Γ₈⊗t₂ Jahn–Teller model with anharmonicity: bounds on ⟨N⟩

An electronic quartet is coupled to three degenerate vibrations aᵢ through Hermitian 4×4 matrices with ΓᵢΓₖ + ΓₖΓᵢ = 2δᵢₖ. Their number of quanta, N = Σaᵢ†aᵢ, has no cut-off, and in units of one quantum
H = N + 0.5N(N − 1) + 1.5ΣᵢΓᵢ(aᵢ + aᵢ†).
Enclose ⟨N⟩ in the lowest of the states that H connects to a state with no quanta.

Bounds are rounded outwards (lower ones down, upper ones up), and pivots are rounded down. Widths come from the printed numbers.

With A = ΣΓᵢaᵢ, anticommutation gives AA† + A†A = 2N + 3. So repeated A† generates a chain from N = 0, along which A†A takes the values 0, 3, 2, 5, 4, …. In this chain d(n) = ⟨n|H|n⟩ and β(n) = ⟨n−1|H|n⟩², counting sites from 0.
d(2j) = 2j + 0.5(2j)(2j−1) = 2j² + j, β(2j) = 2.25(2j).
d(2j+1) = (2j+1) + 0.5(2j+1)(2j) = 2j² + 3j + 1, β(2j+1) = 2.25(2j+3).
Thus d = 0, 1, 3, 6, 10, 15, 21, 28, … and β = 0, 6.75, 4.5, 11.25, 9, 15.75, 13.5, 20.25, ….

The lowest state is a trial state for H + εN, whose lowest level therefore obeys E(ε) ≤ E(0) + ε⟨N⟩. So E(0) is needed from above, and E(±ε) from below. The state ψ = (197, −200, 101, −43, 11, −2) has Σψ² = 90984 and Σdψ² = 40000 + 30603 + 11094 + 1210 + 60 = 82967, and the links subtract 2(39400√6.75 + 20200√4.5 + 4343√11.25 + 473√9 + 22√15.75) ≥ 322576, so ⟨H⟩ ≤ (82967 − 322576)/90984 ≤ −2.6335. Its own value of N, (40000 + 20402 + 5547 + 484 + 20)/90984 ≈ 0.730, is no bound.

For ε = 0.05, d(2j) = 2j² + 1.1j and d(2j+1) = 2j² + 3.1j + 1.05. For any weight q > 0, a link can lower the energy by at most qψ(n)² + (β/q)ψ(n−1)², by a completed square. So H ≥ diag R, with R(n) = d(n) − q(n) − β(n+1)/q(n+1) and q(0) = 0. The weights q(2j) = 2.5(2j) and q(2j+1) = 1.5(2j+3) give
R(2j) = 2j² + 1.1j − 2.5(2j) − 1.5 = 2j² − 3.9j − 1.5,
R(2j+1) = 2j² + 3.1j + 1.05 − 1.5(2j+3) − 0.9 = 2j² + 0.1j − 4.35.
Beyond site 5, R(n) ≥ R(6) = 4.8 ≥ x = −2.5977, so there the pivots of H − x, eliminated inwards by p(n) = d(n) − x − β(n+1)/p(n+1), are at least q(n). From q(6) = 15, rounding down:
p(5): 17.8477 − 13.5/15 → 16.9477
p(4): 12.7977 − 15.75/16.9477 → 11.8683
p(3): 8.7477 − 9/11.8683 → 7.9893
p(2): 5.6977 − 11.25/7.9893 → 4.2895
p(1): 3.6477 − 4.5/4.2895 → 2.5986
p(0): 2.5977 − 6.75/2.5986 → 0.0001
All are positive, so E(0.05) ≥ −2.5977.

For ε = −0.05, d(2j) = 2j² + 0.9j and d(2j+1) = 2j² + 2.9j + 0.95. The same q gives R(2j) = 2j² − 4.1j − 1.5 and R(2j+1) = 2j² − 0.1j − 4.45. Beyond site 5, R(n) ≥ R(6) = 4.2 ≥ x = −2.6707, and from q(6) = 15:
p(5): 17.4207 − 13.5/15 → 16.5207
p(4): 12.4707 − 15.75/16.5207 → 11.5173
p(3): 8.5207 − 9/11.5173 → 7.7392
p(2): 5.5707 − 11.25/7.7392 → 4.117
p(1): 3.6207 − 4.5/4.117 → 2.5276
p(0): 2.6707 − 6.75/2.5276 → 0.0001
So E(−0.05) ≥ −2.6707.

Hence ⟨N⟩ ≥ (−2.5977 + 2.6335)/0.05 = 0.716 and ⟨N⟩ ≤ (−2.6335 + 2.6707)/0.05 = 0.744. With more digits in the energies, and ⟨N⟩ ≈ 0.730 as the scale:
last site kept | ε | lower | upper | width/⟨N⟩
2 | ±0.1 | −0.67 | 2.04 | 3.7
2 | ±0.01 | −12.7 | 14.1 | 37
2 | ±0.001 | −133 | 135 | 367
5 | ±0.1 | 0.711 | 0.750 | 0.053
5 | ±0.01 | 0.721 | 0.738 | 0.023
5 | ±0.001 | 0.66 | 0.80 | 0.19
8 | ±0.1 | 0.711 | 0.749 | 0.052
8 | ±0.01 | 0.7276 | 0.7314 | 0.0052
8 | ±0.001 | 0.72932 | 0.72969 | 5.1e-4

The curvature −E″(0) ≈ 0.37 adds about 0.37|ε| to the width at small ε, while errors in the energies are divided by |ε|. From the row with last site 8 and ε = ±0.001, 0.72932 ≤ ⟨N⟩ ≤ 0.72969.